Frustration among seven commuting Pauli strings on three qubits

Each site has a spin ½ with Pauli matrices X, Y, Z, and a string is a product of these. Using the relations among its commuting terms, find the lowest eigenvalue E₀ of
  (a) H = −Y₁Y₂ − Y₁Y₃ − 2Y₂Y₃ + X₁Z₂X₃ − Z₁Z₂Z₃ − Z₁X₂X₃ − 2X₁X₂Z₃
  (b) H = −Y₁Y₂ + Y₁X₃ + Y₂X₃ − Z₁Z₂Z₃ − X₁Z₂Y₃ − Z₁X₂Y₃ + X₁X₂Z₃
  (c) H = −3X₁Y₂ − 4X₁Y₃ − 4Y₂Y₃ − 5Y₁Z₂Z₃ − 5Y₁X₂X₃ − 5Z₁Z₂X₃ − 3Z₁X₂Z₃

(a) Give each string the sign that H favours: g₁ = Y₁Y₂, g₂ = Y₁Y₃, g₃ = Y₂Y₃, g₄ = −X₁Z₂X₃, g₅ = Z₁Z₂Z₃, g₆ = Z₁X₂X₃, g₇ = X₁X₂Z₃. With the projectors uₖ = (1 − gₖ)/2,
  H = −9 + 2u₁ + 2u₂ + 4u₃ + 2u₄ + 2u₅ + 2u₆ + 4u₇.

Where a product is −1, at least one factor is −1. Among the frustrated products are
  g₁g₅g₇ = (−X₁X₂Z₃)(X₁X₂Z₃) = −1, so u₁ + u₅ + u₇ ≥ 1
  g₃g₄g₇ = (−X₁X₂Z₃)(X₁X₂Z₃) = −1, so u₃ + u₄ + u₇ ≥ 1
With weights 2 and 2 they add up to 2u₁ + 2u₃ + 2u₄ + 2u₅ + 4u₇ ≥ 4. No coefficient exceeds H's, so E₀ ≥ −9 + 4 = −5.

The strings g₁, g₂ and g₄ are independent, so some state has g₁ = g₂ = 1, g₄ = −1. In it
  g₃ = g₁g₂ = 1
  g₅ = g₂g₄ = −1
  g₆ = −g₁g₄ = 1
  g₇ = −g₁g₂g₄ = 1
It pays for g₄ and g₅, and has energy −9 + 2 + 2 = −5. The bounds meet, so E₀ = −5.

(b) Let g₁ = Y₁Y₂, g₂ = −Y₁X₃, g₃ = −Y₂X₃, g₄ = Z₁Z₂Z₃, g₅ = X₁Z₂Y₃, g₆ = Z₁X₂Y₃, g₇ = −X₁X₂Z₃. Then
  H = −7 + 2u₁ + 2u₂ + 2u₃ + 2u₄ + 2u₅ + 2u₆ + 2u₇.

Among the frustrated products are
  g₂g₄g₅ = (−X₁Z₂Y₃)(X₁Z₂Y₃) = −1, so u₂ + u₄ + u₅ ≥ 1
  g₂g₆g₇ = (X₁X₂Z₃)(−X₁X₂Z₃) = −1, so u₂ + u₆ + u₇ ≥ 1
  g₃g₄g₆ = (−Z₁X₂Y₃)(Z₁X₂Y₃) = −1, so u₃ + u₄ + u₆ ≥ 1
  g₃g₅g₇ = (X₁X₂Z₃)(−X₁X₂Z₃) = −1, so u₃ + u₅ + u₇ ≥ 1
With weights 1, 1, 1 and 1 they add up to 2u₂ + 2u₃ + 2u₄ + 2u₅ + 2u₆ + 2u₇ ≥ 4, so E₀ ≥ −7 + 4 = −3.

The strings g₁, g₂ and g₄ are independent, so some state has g₁ = g₂ = g₄ = 1. In it
  g₃ = g₁g₂ = 1
  g₅ = −g₂g₄ = −1
  g₆ = −g₁g₂g₄ = −1
  g₇ = g₁g₄ = 1
It pays for g₅ and g₆, and has energy −7 + 2 + 2 = −3. The bounds meet, so E₀ = −3.

(c) Let g₁ = X₁Y₂, g₂ = X₁Y₃, g₃ = Y₂Y₃, g₄ = Y₁Z₂Z₃, g₅ = Y₁X₂X₃, g₆ = Z₁Z₂X₃, g₇ = Z₁X₂Z₃. Then
  H = −29 + 6u₁ + 8u₂ + 8u₃ + 10u₄ + 10u₅ + 10u₆ + 6u₇.

Among the frustrated products are
  g₁g₄g₇ = (−Z₁X₂Z₃)(Z₁X₂Z₃) = −1, so u₁ + u₄ + u₇ ≥ 1
  g₃g₄g₅ = (−Y₁X₂X₃)(Y₁X₂X₃) = −1, so u₃ + u₄ + u₅ ≥ 1
With weights 6 and 4 they add up to 6u₁ + 4u₃ + 10u₄ + 4u₅ + 6u₇ ≥ 10, so E₀ ≥ −29 + 10 = −19.

The strings g₁, g₂ and g₄ are independent, so some state has g₁ = g₂ = 1, g₄ = −1. In it
  g₃ = g₁g₂ = 1
  g₅ = −g₁g₂g₄ = 1
  g₆ = −g₂g₄ = 1
  g₇ = −g₁g₄ = 1
It pays for g₄, and has energy −29 + 10 = −19. The bounds meet, so E₀ = −19.